Is there a gap in a four-state chain with the moves 01 ↔ 10, 03 ↔ 30 and 23 ↔ 32?

Each site of an infinite chain has the states |0⟩, |1⟩, |2⟩, |3⟩, and H = Σhᵢ, where hᵢ acts on 2 consecutive sites as P₁ + P₂ + P₃ + 2P₄, with orthogonal projectors on
P₁: |01⟩ − 2|10⟩
P₂: 2|03⟩ − 3|30⟩
P₃: |23⟩ − 2|32⟩
P₄: |02⟩
Bound Δ, the infimum of the positive spectrum over all finite defects and domain walls between zero-energy states.

All bounds are rounded outwards (lower ones down, upper ones up).

The moves conserve the counts N(1), N(2) and N(3). Up to period 3, the repeating patterns on which no term acts are 0, 1, 2, 3, 12, 13, 112, 113, 122 and 133.

Upper bounds. H maps a finite defect in such patterns only to other shapes and positions of it, and any positive level among these is at least Δ (z is the Bloch phase per step, tried at ±1). A search of hundreds of defects for low levels gave these examples:
- …000 1 000… only hops, in steps of 1. On it 5H = 5 − 2z − 2z⁻¹. At z = 1 this is 1/5.
- …000 3 000… only hops, in steps of 1. On it 13H = 13 − 6z − 6z⁻¹. At z = 1 this is 1/13.
- …222 011 222…, …222 101 222… and …222 110 222… form a closed class, which stays in place. On it 5H = [[1,−2,0], [−2,5,−2], [0,−2,14]]. Here the lowest level is at most 0.02549, a root of 25x³ − 100x² + 81x − 2.
- …000 11 1212… reaches more than 1000 shapes. Keeping 3, 10, 40, 200, 1000 of them, always adding the narrowest neighbour (widths up to 3, 5, 7, 12, 20), and minimizing ⟨H²⟩/⟨H⟩, which ignores zero modes, gives Δ ≤ 0.488, 0.137, 0.0147, 0.00731, 0.00730.

On 3 sites, h₁+h₂ splits the strings on which it acts into connected classes:
001 010 100 (and 3 more with this spectrum): [[1,−2,0], [−2,5,−2], [0,−2,4]]/5, eigenvalues 0, 3/5, 7/5
002 (and 4 more with this spectrum): 2
003 030 300 (and 1 more with this spectrum): [[4,−6,0], [−6,13,−6], [0,−6,9]]/13, eigenvalues 0, 7/13, 19/13
012 102: [[1,−2], [−2,14]]/5, characteristic polynomial 5x² − 15x + 2, eigenvalues (15 − √185)/10, (15 + √185)/10
013 103 130: [[13,−26,0], [−26,72,−30], [0,−30,45]]/65, characteristic polynomial x(65x² − 130x + 49), eigenvalues 0, (65 − 4√65)/65, (65 + 4√65)/65
023 032 302: [[143,−26,0], [−26,72,−30], [0,−30,175]]/65, characteristic polynomial 65x³ − 390x² + 713x − 368, eigenvalues 0.870, 2.29, 2.84
031 301 310 (and 1 more with this spectrum): [[20,−30,0], [−30,58,−26], [0,−26,52]]/65, characteristic polynomial x(65x² − 130x + 56), eigenvalues 0, (65 − 3√65)/65, (65 + 3√65)/65
123 132 (and 2 more with this spectrum): [[1,−2], [−2,4]]/5, eigenvalues 0, 1

Lower bounds. Let εₘ be the least nonzero level of m consecutive terms with open ends. Terms more than 1 apart commute, so their products are ≥ 0, and ‖h‖ ≤ 2. Squaring the block and adding its translates, as Knabe did, then gives Δ ≥ (mεₘ − 2)/(m − 1), which no length below makes positive. A semidefinite program also looks for a γ for which H² − γH splits into positive m-term pieces and positive distant products, so Δ ≥ γ.
m | largest matrix | εₘ ≥ | in the class of | unknowns in the program | γ | seconds
2 | 3 | 0.1398 | 012 | 4 | fails (≈ −0.080) | 0.02
3 | 6 | 0.0254 | 0112 | 44 | fails (≈ −0.010) | 0.07
4 | 10 | 0.00571 | 01112 | 350 | fails (≈ −0.0020) | 0.3
5 | 20 | 0.00137 | 011112 | 2474 | none | 5

So Δ ≤ 0.00730, and none of these lower bounds is positive.